Temple's inequality for a well between two plateaus

(a) A particle on the line has H = −d²/dx² + V with V = 60 tanh⁴x − (1/4) tanh²x − (1/4) tanh x (ħ²/2m = 1). E₀ is its lowest energy. Enclose E₀ from the mean and variance of H in simple states, with a proved bound on the next level.
(b) As in (a), with V = 60 tanh⁴x − (1/4) tanh²x − 2 tanh x.
(c) As in (a), with V = 60 tanh⁴x − (1/4) tanh²x − 9 tanh x.

Bounds are rounded outwards (lower ones down, upper ones up), ρ is rounded down, and energy variances are rounded up. Gaps and percentages come from the rounded numbers as printed.

(a) Put t = tanh x ∈ (−1, 1), so that t′ = 1 − t² and V = 60t⁴ − t²/4 − t/4, which tends to 60 on the left and 119/2 on the right.

Let E₁ be the bottom of the rest of the spectrum. The Rosen–Morse potential V₀ = 143t²/4 has levels eₙ = 143/4 − (11/2 − n)² while 11/2 − n > 0, and a continuum from 143/4. Since
  V − V₀ + 17/3 = 60t⁴ − 36t² − t/4 + 17/3 = 60(t² − 3/10)² + (4/15 − t/4) ≥ 0
min–max gives E₁ ≥ 31/2 − 17/3 = 59/6.

If E₁ ≥ ρ, then (H − E₀)(H − ρ) ≥ 0, so a state of mean energy η < ρ and variance σ² gives Temple's bounds η − σ²/(ρ − η) ≤ E₀ ≤ η. Take ρ = 59/6.

For ψ = φ = (sech x)^(9/2), (H − 9/2)ψ = (60t⁴ − 25t² − t/4)φ. Averaging over the normalized φ², (n + 9)⟨tⁿ⁺¹⟩ = n⟨tⁿ⁻¹⟩, so ⟨t⟩ = 0, ⟨t²⟩ = 1/10, ⟨t³⟩ = 0, ⟨t⁴⟩ = 1/40, ⟨t⁵⟩ = 0, ⟨t⁶⟩ = 1/112 and ⟨t⁸⟩ = 1/256. Then
  (ψ, (H − 9/2)ψ) = ⟨60t⁴ − 25t² − t/4⟩ = 3/2 − 5/2 = −1
  ‖(H − 9/2)ψ‖² = ⟨3600t⁸ − 3000t⁶ − 30t⁵ + 625t⁴ + 25t³/2 + t²/16⟩ = 225/16 − 375/14 + 125/8 + 1/160 = 3257/1120
so η = 9/2 − 1 = 7/2 and σ² = 3257/1120 − 1² = 2137/1120. Thus E₀ ≥ 7/2 − (2137/1120)/(59/6 − 7/2) = 68069/21280 > 3.19.

So 3.19 ≤ E₀ ≤ 3.50, a gap of 8.9% of the zero-point energy (3.47). Numerically (uncertified) E₀ ≈ 3.447. On the same scale the lower bound misses it by 7.4%, and the upper by 1.5%. With the numerical E₁ ≈ 11.74 for ρ, this state would give about 3.268 (uncertified).

(b) Put t = tanh x ∈ (−1, 1), so that t′ = 1 − t² and V = 60t⁴ − t²/4 − 2t, which tends to 247/4 on the left and 231/4 on the right.

The Rosen–Morse potential V₀ = 30t² − 5t/2 has levels eₙ = 30 − (5 − n)² − (25/16)/(5 − n)² while 5 − n > √5/2, and a continuum from 55/2. Since
  V − V₀ + 9/2 = 60t⁴ − 121t²/4 + t/2 + 9/2 = 60(t² − 1/4)² + (t + 1)(3/4 − t/4) ≥ 0
min–max gives E₁ ≥ 3559/256 − 9/2 = 2407/256.

Take ρ = 28/3.

For ψ = φ = (sech x)^(9/2), (H − 9/2)ψ = (60t⁴ − 25t² − 2t)φ. Averaging over the normalized φ², (n + 9)⟨tⁿ⁺¹⟩ = n⟨tⁿ⁻¹⟩, so ⟨t⟩ = 0, ⟨t²⟩ = 1/10, ⟨t³⟩ = 0, ⟨t⁴⟩ = 1/40, ⟨t⁵⟩ = 0, ⟨t⁶⟩ = 1/112 and ⟨t⁸⟩ = 1/256. Then
  (ψ, (H − 9/2)ψ) = ⟨60t⁴ − 25t² − 2t⟩ = 3/2 − 5/2 = −1
  ‖(H − 9/2)ψ‖² = ⟨3600t⁸ − 3000t⁶ − 240t⁵ + 625t⁴ + 100t³ + 4t²⟩ = 225/16 − 375/14 + 125/8 + 2/5 = 1849/560
so η = 9/2 − 1 = 7/2 and σ² = 1849/560 − 1² = 1289/560. Thus E₀ ≥ 7/2 − (1289/560)/(28/3 − 7/2) = 30433/9800 > 3.10.

So 3.10 ≤ E₀ ≤ 3.50, a gap of 11% of the zero-point energy (3.71). Numerically (uncertified) E₀ ≈ 3.400. On the same scale the lower bound misses it by 8.1%, and the upper by 2.7%. With the numerical E₁ ≈ 11.73 for ρ, this state would give about 3.220 (uncertified).

(c) Put t = tanh x ∈ (−1, 1), so that t′ = 1 − t² and V = 60t⁴ − t²/4 − 9t, which tends to 275/4 on the left and 203/4 on the right.

The Rosen–Morse potential V₀ = 143t²/4 − 33t/4 has levels eₙ = 143/4 − (11/2 − n)² − (1089/64)/(11/2 − n)² while 11/2 − n > √66/4, and a continuum from 55/2. Since
  V − V₀ + 6 = 60t⁴ − 36t² − 3t/4 + 6 = (t − 11/20)²[60(t + 11/20)² + 109/1670] + (196/835)(t − 809/560)² ≥ 0
min–max gives E₁ ≥ 2111/144 − 6 = 1247/144.

Take ρ = 17/2.

For ψ = φ = e^x·(sech x)^(11/2), (H − 9/2)ψ = (60t⁴ − 36t² + 2t)φ. Averaging over the normalized φ², (n + 11)⟨tⁿ⁺¹⟩ = n⟨tⁿ⁻¹⟩ + 2⟨tⁿ⟩, so ⟨t⟩ = 2/11, ⟨t²⟩ = 5/44, ⟨t³⟩ = 1/22, ⟨t⁴⟩ = 19/616, ⟨t⁵⟩ = 5/308, ⟨t⁶⟩ = 115/9856 and ⟨t⁸⟩ = 15/2816. Then
  (ψ, (H − 9/2)ψ) = ⟨60t⁴ − 36t² + 2t⟩ = 285/154 − 45/11 + 4/11 = −289/154
  ‖(H − 9/2)ψ‖² = ⟨3600t⁸ − 4320t⁶ + 240t⁵ + 1296t⁴ − 144t³ + 4t²⟩ = 3375/176 − 15525/308 + 300/77 + 3078/77 − 72/11 + 5/11 = 8069/1232
so η = 9/2 − 289/154 = 202/77 and σ² = 8069/1232 − (289/154)² < 3.03. Thus E₀ ≥ 202/77 − 3.03/(17/2 − 202/77) > 2.10.

So 2.10 ≤ E₀ ≤ 2.63, a gap of 11% of the zero-point energy (4.80). Numerically (uncertified) E₀ ≈ 2.516. On the same scale the lower bound misses it by 8.7%, and the upper by 2.4%. With the numerical E₁ ≈ 11.44 for ρ, this state would give about 2.280 (uncertified).